The saturation field of the two-orbital Hubbard model on the zigzag ladder

Spin-½ electrons move on an infinite one-dimensional lattice. Each site i also has a second orbital, labelled i′. The bonds are of two types:
  α (first neighbours): j–(j+1), with t = 1, t′ = 0.5
  β (second neighbours): j–(j+2), with t = 0.5, t′ = 0.25
Each site has four bonds.

  H = Σ_bonds [−t T_ij − t′ T_i′j′] + Σ_sites [U d_i + U₂ d_i′ + ε′ n_i′ + U′ n_i n_i′],

with T_ij = Σ_σ (c†_iσ c_jσ + h.c.), n_i = n_i↑ + n_i↓ and d_i = n_i↑ n_i↓. Here U = 8, U₂ = 8, ε′ = 2 and U′ = 8. There are n = 2 electrons per site. A field adds −ω times the total Sᶻ. What is the least ω = ω_c at which the state with all spins up is a ground state?

Bounds are rounded outwards (lower ones down, upper ones up), and Lanczos's values of Δ up; a tiny safety margin can shift even round values. Percentages come from the printed bounds.

A lower bound on ω_c. The polarized state cannot hop, and is an eigenstate of H with energy 10 per site. If one flipped spin changes H by Δ, a dilute gas of them wins for ω < −Δ. Apply S⁻_i, summed over the cells R with phase exp(ikR) at k = π. Lanczos's recursion from this state has the diagonal elements 0, 8, 8, 8, 8 and squared couplings 8, 4, 4, 4. Two vectors give Δ = 4 − √(16 + 8) ≤ −0.8989, and further ones −0.9417, −0.9441 and −0.9442.
A larger basis has every configuration, up to translation, that H reaches in a few steps from a flip within one site. With 148 of them, the lowest Δ is about −2.084 at k = 0, −2.158 at π/6, −2.332 at π/3, −2.505 at π/2, −2.598 at 2π/3, −2.614 at 5π/6 and −2.608 at π. At k = 5π/6 the proved bounds are:
steps | configurations | ω_c is at least
1 | 20 | 2.6051
2 | 36 | 2.6138
3 | 52 | 2.6139
Going on to 196 configurations adds nothing at this precision.
The flip can also fall apart. A hole at k = 2π/3 changes H by at most −10.7499, and a distant down electron at k = 0 by at most 13.0000, which together prove nothing.

An upper bound. Spread the terms of one cell of H − ωSᶻ − μ Σ (n_i + n_i′) over equivalent places in a cluster operator h, or in several (I, II, …). The whole is then a positive sum of symmetric copies of these, so if all spins up is lowest in each, it is an exact ground state. The table has the least ω for which this was proved, with each type of term's total shared equally and with the shares optimized. In equal sharing, each of several clusters counts once for every symmetric copy that it has per cell.
row | sites | bonds | equal weights | optimized | excess over 2.6139 | seconds
(a) | 0 1; 0 2 | 1α; 1β | 5.212 | 4.021 | 54% | 0.1
(b) | 0 1 2 | 2α 1β | 3.026 | 3.026 | 16% | 0.3
(c) | 0 1 2 3 | 3α 2β | 3.007 | 2.783 | 6.5% | 16

Row (a), with sites numbered from 1 as listed, has bonds α 12 in I and β 12 in II. At ω = 4.03 and μ = 12.207, take
  h on I = −T_12 − 0.5 T_1′2′ + 4.275(d_1 + d_2)/2 + 4.058(d_1′ + d_2′)/2 + 5.333(n_1 n_1′ + n_2 n_2′)/2 − 5.997(n_1′ + n_2′)/2 − 6.13(n_1 + n_2)/2 − 2.566(Sᶻ_1 + Sᶻ_2)/2 − 2.521(Sᶻ_1′ + Sᶻ_2′)/2.
  h on II = −0.5 T_12 − 0.25 T_1′2′ + 3.725(d_1 + d_2)/2 + 3.942(d_1′ + d_2′)/2 + 2.667(n_1 n_1′ + n_2 n_2′)/2 − 4.21(n_1′ + n_2′)/2 − 6.077(n_1 + n_2)/2 − 1.464(Sᶻ_1 + Sᶻ_2)/2 − 1.509(Sᶻ_1′ + Sᶻ_2′)/2.
All spins up has −9.3375 and −9.1065. With Sᶻ lower by ½, 1, 3/2, … the lowest levels exceed that by about 0.04, 0.003, 0.05, 0.31, 1.31, 2.55, 3.84, 5.09 on I; 0.02, 0.002, 0.61, 0.68, 1.35, 1.49, 2.26, 2.97 on II. So ω_c ≤ 4.03. The table's 4.021 has a separate certificate, not shown, with less rounded coefficients.

Row (b) has bonds α 12 23, β 13. At ω = 3.03 and μ = 13.333, take
  h = −(T_12 + T_23)/2 − 0.5(T_1′2′ + T_2′3′)/2 − 0.5 T_13 − 0.25 T_1′3′ + 5.333(d_1 + d_3)/2 + 2.667 d_2 + 5.333(d_1′ + d_3′)/2 + 2.667 d_2′ + 5.333(n_1 n_1′ + n_3 n_3′)/2 + 2.667 n_2 n_2′ − 7.555(n_1′ + n_3′)/2 − 3.778 n_2′ − 8.889(n_1 + n_3)/2 − 4.444 n_2 − 2.02(Sᶻ_1 + Sᶻ_3)/2 − 1.01 Sᶻ_2 − 2.02(Sᶻ_1′ + Sᶻ_3′)/2 − 1.01 Sᶻ_2′.
All spins up has −19.696. The levels exceed that by about 0.39, 0.001, 0.91, 0.41, 1.58, 1.03, 2.59, 2.43, 3.94, 4.04, 5.44, 6.06. So ω_c ≤ 3.03. The table's 3.026 has a separate certificate.

Row (c) has bonds α 12 23 34, β 13 24. At ω = 2.79 and μ = 13.183, take
  h = −0.507(T_12 + T_34)/2 − 0.493 T_23 − 0.249(T_1′2′ + T_3′4′)/2 − 0.251 T_2′3′ − 0.5(T_13 + T_24)/2 − 0.25(T_1′3′ + T_2′4′)/2 + 3.948(d_1 + d_4)/2 + 4.052(d_2 + d_3)/2 + 2.262(d_1′ + d_4′)/2 + 5.738(d_2′ + d_3′)/2 + 1.041(n_1 n_1′ + n_4 n_4′)/2 + 6.959(n_2 n_2′ + n_3 n_3′)/2 − 1.946(n_1′ + n_4′)/2 − 9.237(n_2′ + n_3′)/2 − 4.85(n_1 + n_4)/2 − 8.333(n_2 + n_3)/2 − 0.472(Sᶻ_1 + Sᶻ_4)/2 − 2.318(Sᶻ_2 + Sᶻ_3)/2 − 0.055(Sᶻ_1′ + Sᶻ_4′)/2 − 2.735(Sᶻ_2′ + Sᶻ_3′)/2.
All spins up has −19.156. The levels exceed that by about 0.009, 0.001, 0.008, 0.008, 0.01, 0.02, 0.10, 0.17, 0.23, 0.33, 0.66, 0.75, 2.77, 3.07, 5.16, 5.58. So ω_c ≤ 2.79. The table's 2.783 has a separate certificate.

Row (c) is best, and equal weights reach only 3.007. Result: 2.6139 ≤ ω_c ≤ 2.783. So no larger complex can lie more than 0.1691 per flip below the best of the trial states. The upper bound comes from the separate certificate for row (c).